Flux 0 or π in the Hubbard model on a chain with triangles, four-rings and three sites per cell

Spin-½ electrons move on an infinite one-dimensional lattice with sites A, B and C in each cell. Each cell's bonds, with the far end's cell offset in brackets, are of four types:
  α: A–B
  β: A–C, C–A(1)
  γ: A–A(1)
  δ: B–B(1)
Coordination numbers are 5 for A, 3 for B, and 2 for C.

  H = −Σ_bonds t T_ij + Σ_sites U d_i,

with T_ij = Σ_σ (c†_iσ c_jσ + h.c.), n_i = n_i↑ + n_i↓ and d_i = n_i↑ n_i↓. Here t = 1 and U = 8. In a second model t has the opposite sign on C–A(1), in every cell. Which has the lower ground-state energy per site e, at n = 1/3, 2/3, 1, 4/3 and 5/3 electrons per site?

Bounds are rounded outwards (lower ones down, upper ones up). Gaps come from the printed numbers.

Only the product of signs around a ring matters. The mean diagonal element of the k-th power of the matrix −t_ij sums closed walks of k steps. For k = 2 to 5 it is 10/3, −2, 74/3 and −100/3 in the first model, and 10/3, 2, 74/3 and 100/3 in the second, so rings of three sites tell them apart.

Lower bounds come from Anderson's argument. In a symmetry-averaged state equivalent terms have equal means, so one cell of H − μ Σ n_i has the same mean as any cluster operator h with the same total coefficient for each type of term. That mean is at least the lowest level of h over all particle numbers, or the sum of these if several clusters share h. In the second model the symmetries may change signs of c, so within a type a hopping on a reversed bond counts with a minus sign. The coefficients are optimized on the sites A0 B0 C0 A1 (I) and B0 A1 B1 B2 (II), and then on A0 B0 C0 A1 B1 C1 A2, there with T_ij and S_i·S_j allowed on further pairs (S_i the spin at i), in 3 s a point. Sites are named by position, so B1 is site B of cell 1. Upper bounds are from matrix-product states of bond dimension up to 56. The gap between the two is given relative to the energy that the upper bound gains over uncorrelated sites, filled at random so as to minimize just the on-site terms.

For the first model at n = 1, with sites numbered from 1 as listed, the coefficients on four sites, at μ = 3.88, round to
  h on I = −0.54 T_12 − 1.18 T_13 − 0.82 T_34 − T_14 + 6.26 d_1 + 1.85 d_4 + 0.47 d_2 + 8 d_3 − 2.95 n_1 − 0.99 n_4 + 0.04 n_2 − 3.88 n_3.
  h on II = −0.46 T_23 − (T_13 + T_34)/2 − 0.11 d_2 + 1.07(d_1 + d_4)/2 + 6.46 d_3 + 0.06 n_2 − 0.59(n_1 + n_4)/2 − 3.33 n_3.
With 0, 1, 2, … electrons the lowest levels are about 0.00, −5.08, −8.64, −9.120, −9.119, −8.67, −7.41, −3.97, 1.02 on I; 0.00, −3.54, −4.27, −4.490, −4.492, −4.491, −4.32, −3.65, −0.30 on II. The proved minima give e ≥ [−9.1204 − 4.4916 + 3.88 × 3]/3 ≥ −0.658. A separate certificate, not shown, has less rounded coefficients, and its own minima over all particle numbers give −0.657.

For the second, the coefficients on four sites, at μ = 4.12, round to
  h on I = −0.54 T_12 − 1.18 T_13 + 0.82 T_34 − T_14 + 6.26 d_1 + 1.86 d_4 + 0.47 d_2 + 8 d_3 − 3.31 n_1 − 0.86 n_4 − 0.51 n_2 − 4.12 n_3.
  h on II = −0.46 T_23 − (T_13 + T_34)/2 − 0.12 d_2 + 1.07(d_1 + d_4)/2 + 6.46 d_3 + 0.05 n_2 − 0.48(n_1 + n_4)/2 − 3.13 n_3.
The levels are about 0.00, −4.99, −8.43, −9.69, −10.138, −10.139, −9.66, −6.09, −1.01 on I; 0.00, −3.35, −4.02, −4.191, −4.193, −4.199, −3.97, −3.25, 0.29 on II. The proved minima give e ≥ [−10.1389 − 4.1986 + 4.12 × 3]/3 ≥ −0.660. A separate certificate with less rounded coefficients gives −0.657.

The table's other lower bounds, including all those on 7 sites, come from separate certificates that are not shown. Unless stated otherwise, what follows uses the better lower bound in each row.
n | model | lower bound, 4 sites | lower bound, 7 sites | upper bound | uncorrelated sites | gap
1/3 | first | −1.087 | −0.971 | −0.854 | 0 | 14%
1/3 | second | −0.841 | −0.791 | −0.706 | 0 | 12%
2/3 | first | −1.415 | −1.110 | −0.953 | 0 | 16%
2/3 | second | −1.154 | −1.013 | −0.886 | 0 | 14%
1 | first | −0.657 | −0.590 | −0.408 | 0 | 45%
1 | second | −0.657 | −0.590 | −0.408 | 0 | 45%
4/3 | first | 1.513 | 1.653 | 1.781 | 2.667 | 14%
4/3 | second | 1.252 | 1.556 | 1.716 | 2.667 | 17%
5/3 | first | 4.493 | 4.543 | 4.627 | 5.333 | 12%
5/3 | second | 4.247 | 4.362 | 4.480 | 5.333 | 14%

The second energy minus the first lies, at
  n = 1/3: between −0.791 + 0.854 = 0.063 and −0.706 + 0.971 = 0.265, so the first model is lower.
  n = 2/3: between −1.013 + 0.953 = −0.06 and −0.886 + 1.110 = 0.224, so these bounds do not decide. The trial energies differ by 0.067.
  n = 1: between −0.590 + 0.408 = −0.182 and −0.408 + 0.590 = 0.182, so these bounds do not decide. The energies are in fact equal: up to signs of c the second model reverses every t, and so does particle–hole conjugation.
  n = 4/3: between 1.556 − 1.781 = −0.225 and 1.716 − 1.653 = 0.063, so these bounds do not decide. The trial energies differ by −0.065.
  n = 5/3: between 4.362 − 4.627 = −0.265 and 4.480 − 4.543 = −0.063, so the second model is lower.
The 4-site bounds already decide n = 1/3 and 5/3. By continuity the two energies cross between n = 1/3 and 5/3.